Three proposed lower bounds for three attracting masses, 1, 5 and 7

In the 3D continuum (ħ = 1), three particles with masses 1, 5 and 7 have
H = p₁²/2 + p₂²/10 + p₃²/14 − 2/r₁₂ − 2/r₁₃ − 1/r₂₃.
E is the bottom of the spectrum at zero total momentum.
Test these claims.
(a) Pair 13 has at least −7/4, and particle 2, with reduced mass 40/13, is bound best when the pair is one point, so E ≥ −7/4 − (40/13)·3²/2.
(b) E is concave in the inverse masses and couplings, so they may be replaced by their means, 47/105 and 5/3. Hall and Post's bound then gives E ≥ −(9/8)·(5/3)²/(47/105).
(c) With reduced masses 5/6, 7/8 and 35/12, no pair can lie below its own ground state, so E ≥ −5/3 − 7/4 − 35/24.

Final and intermediate bounds are rounded outwards (lower ones down, upper ones up) unless marked otherwise, with their coefficients rounded in the safe direction. Gaps come from the printed bounds.

1. A trial state. Any state's mean energy bounds E from above. Put r₁₂ = x + y, r₁₃ = x + z, r₂₃ = y + z, with volume r₁₂r₁₃r₂₃ dx dy dz. For the weight exp(−αx − βy − γz), let Π = αβγ. In units of 1/Π³, the overlap (the integral of 1) is 2(α + β + γ)(αβ + αγ + βγ) − 4Π, and the integral of 1/r₁₂ is 2α²β² + (α + β + γ)Π. By parts, ψ = e^(−F) has ⟨p²⟩ = ⟨∇²F⟩/2. Take ψ = exp(−r₁₂/2 − r₁₃/2 − r₂₃).
ψ² has (α, β, γ) = (2, 3, 3), Π = 18 and overlap 2·8·21 − 4·18 = 264. 1/r₁₂ gives 2·6² + 144 = 216, 1/r₁₃ gives 2·6² + 144 = 216 and 1/r₂₃ gives 2·9² + 144 = 306.
Then p₁² gives (1/2)·216 + (1/2)·216 = 216, p₂² gives (1/2)·216 + 306 = 414 and p₃² gives (1/2)·216 + 306 = 414. The kinetic energy is (1/2)·216 + 0.1·414 + (1/14)·414 = 6264/35 and the net attraction is 2·216 + 2·216 + 306 = 1170.
Multiplying the exponents by λ gives ⟨H⟩ ≤ 0.67793λ² − 4.4318λ. At λ ≈ 3.269, E ≤ −4.4318²/(4·0.67793) ≤ −7.242.

2. A bound that holds. Each of these momenta is conjugate to its pair's separation, and is squared using p₁ + p₂ + p₃ = 0:
k₁₂ = 3p₁/4 − p₂/4, k₁₂² = 3p₁²/4 + p₂²/4 − 3p₃²/16
k₁₃ = 3p₁/4 − p₃/4, k₁₃² = 3p₁²/4 − 3p₂²/16 + p₃²/4
k₂₃ = 0.6p₂ − 0.4p₃, k₂₃² = −0.24p₁² + 0.6p₂² + 0.4p₃²
The kinetic energy is at least 0.357k₁₂² + 0.35k₁₃² + 0.127k₂₃², term by term:
p₁²: (3/4)·0.357 + (3/4)·0.35 − 0.24·0.127 ≤ 1/2
p₂²: (1/4)·0.357 − (3/16)·0.35 + 0.6·0.127 ≤ 0.1
p₃²: −(3/16)·0.357 + (1/4)·0.35 + 0.4·0.127 ≤ 1/14
As ak² − g/r ≥ −g²/(4a), E ≥ −(4/0.357 + 4/0.35 + 1/0.127)/4 ≥ −7.627.

3. The claims.
(a) comes to −15.597 (rounded down), and is sound. In Jacobi coordinates the kinetic energy has no cross term, and at fixed r₁₃ the outer part can be shared as 2 : 1 between two atoms.
(b) comes to −6.982 (rounded down), and is false: the trial state lies at least 0.26 below it. Concavity runs the other way: the symmetric system is the mean of the six relabellings of this one, so its energy is at least E.
(c) comes to −4.875, and is false: the trial state lies at least 2.367 below it. At zero total momentum the pairs' kinetic energies add up to the total only with the weights (mᵢ + mⱼ)/13, which are 6/13, 8/13 and 12/13.

Result: −7.627 ≤ E ≤ −7.242. Relative to the trial state's total binding, 7.242, the gaps are 5.3% (shared kinetic energy) and 115% (claim (a)).